The spectral gap from a supersymmetric partner

(a) On the line let W = −2e^(−2x) + (1/2)e^x and H₋ = −d²/dx² + W² − W′. Bound the gap Δ above its ground state.
(b) As in (a), with W = −3e^(−2x) + (1/2)e^x.

Bounds are rounded outwards (lower ones down, upper ones up). Percentages come from the rounded numbers as printed.

(a) With Q = d/dx + W, H₋ = Q†Q annihilates the normalizable exp(−∫W). QQ† has the same spectrum without that zero, so Δ is the lowest level of H = QQ† = −d²/dx² + V, with V = W² + W′. Put y = e^(−x) > 0, so that y′ = −y and V = 4y⁴ + 4y² − 2y + 1/(2y) + 1/(4y²).

As H = H₋ + 2W′ and
  y(2W′ − 15/4) = 8y³ − 15y/4 + 1 = (y − 2/5)²(8y + 997/160) + (27/160)(y − 2/15)² ≥ 0
the Bakry–Émery bound is Δ ≥ 15/4 = 3.75.

For real w(x), integrating ‖ψ′ + wψ‖² by parts gives H = A†A + U, with A = d/dx + w and U = V + w′ − w². As A†A ≥ 0, Δ ≥ inf U, and a number lies under U if the difference can be written with no negative term.

With w = by + a, U = 4y⁴ + (4 − b²)y² − (2ab + b + 2)y − a² + 1/(2y) + 1/(4y²), and inf U is largest near a = 2.40 and b = −5.07. For w = 5/2 − 31y/6,
  w′ = 31y/6 and w² = 961y²/36 − 155y/6 + 25/4
  U = 4y⁴ − 817y²/36 + 29y − 25/4 + 1/(2y) + 1/(4y²)
  y²(U − 55/12) = 4y⁶ − 817y⁴/36 + 29y³ − 65y²/6 + y/2 + 1/4 = (y − 3/8)²[(y − 9/8)²(4y² + 12y + 29/36) + (1/8)(y − 53/24)² + 1003/9216] + y/4096 + 367/65536 ≥ 0
so Δ ≥ 55/12 > 4.583.

With w = ky + b + a/y, U = 4y⁴ + (4 − k²)y² − (2bk + k + 2)y − 2ak − b² + (−2ab + a + 1/2)/y + (1/4 − a²)/y², and inf U is largest near a = 0.449, b = 1.02 and k = −3.84. For w = −58y/15 + 16/15 + 13/(30y),
  w′ = 58y/15 + 13/(30y) and w² = 3364y²/225 − 1856y/225 − 166/75 + 208/(225y) + 169/(900y²)
  U = 4y⁴ − 2464y²/225 + 2276y/225 + 166/75 + 2/(225y) + 14/(225y²)
  y²(U − 10112/2025) = 4y⁶ − 2464y⁴/225 + 2276y³/225 − 1126y²/405 + 2y/225 + 14/225 = (y − 1/3)²[(y − 3/4)²(4y² + 26y/3 + 224/225) + 41y²/300 + 139y/5400] + 22y/6075 ≥ 0
so Δ ≥ 10112/2025 > 4.993.

With w = sy² + ky + b + a/y, U = (4 − s²)y⁴ − 2ksy³ + (−2bs − k² − 2s + 4)y² − (2as + 2bk + k + 2)y − 2ak − b² + (−2ab + a + 1/2)/y + (1/4 − a²)/y², and inf U is largest near a = 0.500, b = 0.629, k = −2.92 and s = −0.768. For w = −4y²/5 − 29y/10 + 5/8 + 1/(2y),
  w′ = 8y²/5 + 29y/10 + 1/(2y) and w² = 16y⁴/25 + 116y³/25 + 741y²/100 − 177y/40 − 803/320 + 5/(8y) + 1/(4y²)
  U = 84y⁴/25 − 116y³/25 − 181y²/100 + 213y/40 + 803/320 + 3/(8y)
  y(U − 76/15) = 84y⁵/25 − 116y⁴/25 − 181y³/100 + 213y²/40 − 491y/192 + 3/8 = (y − 7/8)²[(84/25)y(y − 1/3)² + (626608/180075)(y − 3/8)² + 951y/60025 + 111/240100] + 53y⁴/180075 + 1041y³/137200 ≥ 0
so Δ ≥ 76/15 > 5.066.

No orthogonality is needed for an upper bound on the partner. Take ψ = φ = y^(7/2) e^(−7y), so that ψ′/φ = 7y − 7/2. Averaging over the normalized φ², ⟨yⁿ⁺¹⟩/⟨yⁿ⟩ = (n + 7)/14, so ⟨1/y²⟩ = 98/15, ⟨1/y⟩ = 7/3, ⟨y⟩ = 1/2, ⟨y²⟩ = 2/7 and ⟨y⁴⟩ = 45/343. Then
  kinetic = ⟨49y² − 49y + 49/4⟩ = 14 − 49/2 + 49/4 = 7/4
  potential = ⟨4y⁴ + 4y² − 2y + 1/(2y) + 1/(4y²)⟩ = 180/343 + 8/7 − 1 + 7/6 + 49/30 = 5947/1715
and Δ ≤ 7/4 + 5947/1715 = 35793/6860 < 5.218.

So 5.066 ≤ Δ ≤ 5.218, a gap of 3.0% of Δ itself. Numerically (uncertified) Δ ≈ 5.1203. On the same scale the lower bounds 3.750, 4.583, 4.993 and 5.066 miss it by 27%, 10%, 2.5% and 1.1%, and the upper by 1.9%.

(b) Put y = e^(−x) > 0, so that y′ = −y and V = 9y⁴ + 6y² − 3y + 1/(2y) + 1/(4y²).

As H = H₋ + 2W′ and
  y(2W′ − 69/16) = 12y³ − 69y/16 + 1 = 12y(y − 3/8)² + 9(y − 1/3)² ≥ 0
the Bakry–Émery bound is Δ ≥ 69/16 > 4.31.

With w = by + a, U = 9y⁴ + (6 − b²)y² − (2ab + b + 3)y − a² + 1/(2y) + 1/(4y²), and inf U is largest near a = 2.73 and b = −6.44. For w = 17/6 − 13y/2,
  w′ = 13y/2 and w² = 169y²/4 − 221y/6 + 289/36
  U = 9y⁴ − 145y²/4 + 121y/3 − 289/36 + 1/(2y) + 1/(4y²)
  y²(U − 26/5) = 9y⁶ − 145y⁴/4 + 121y³/3 − 2381y²/180 + y/2 + 1/4 = (y − 1/3)²[y(y − 1)²(9y + 24) + (23/4)(y − 13/23)² + 227/828] + (1/45)(y − 5/6)² ≥ 0
so Δ ≥ 26/5 = 5.2.

Take ψ = φ = y^(7/2) e^(−15y/2), so that ψ′/φ = 15y/2 − 7/2. Averaging over the normalized φ², ⟨yⁿ⁺¹⟩/⟨yⁿ⟩ = (n + 7)/15, so ⟨1/y²⟩ = 15/2, ⟨1/y⟩ = 5/2, ⟨y⟩ = 7/15, ⟨y²⟩ = 56/225 and ⟨y⁴⟩ = 112/1125. Then
  kinetic = ⟨225y²/4 − 105y/2 + 49/4⟩ = 14 − 49/2 + 49/4 = 7/4
  potential = ⟨9y⁴ + 6y² − 3y + 1/(2y) + 1/(4y²)⟩ = 112/125 + 112/75 − 7/5 + 5/4 + 15/8 = 12343/3000
and Δ ≤ 7/4 + 12343/3000 = 17593/3000 < 5.87.

So 5.20 ≤ Δ ≤ 5.87, a gap of 12% of Δ itself. Numerically (uncertified) Δ ≈ 5.794. On the same scale the lower bounds 4.31 and 5.20 miss it by 26% and 10%, and the upper by 1.3%.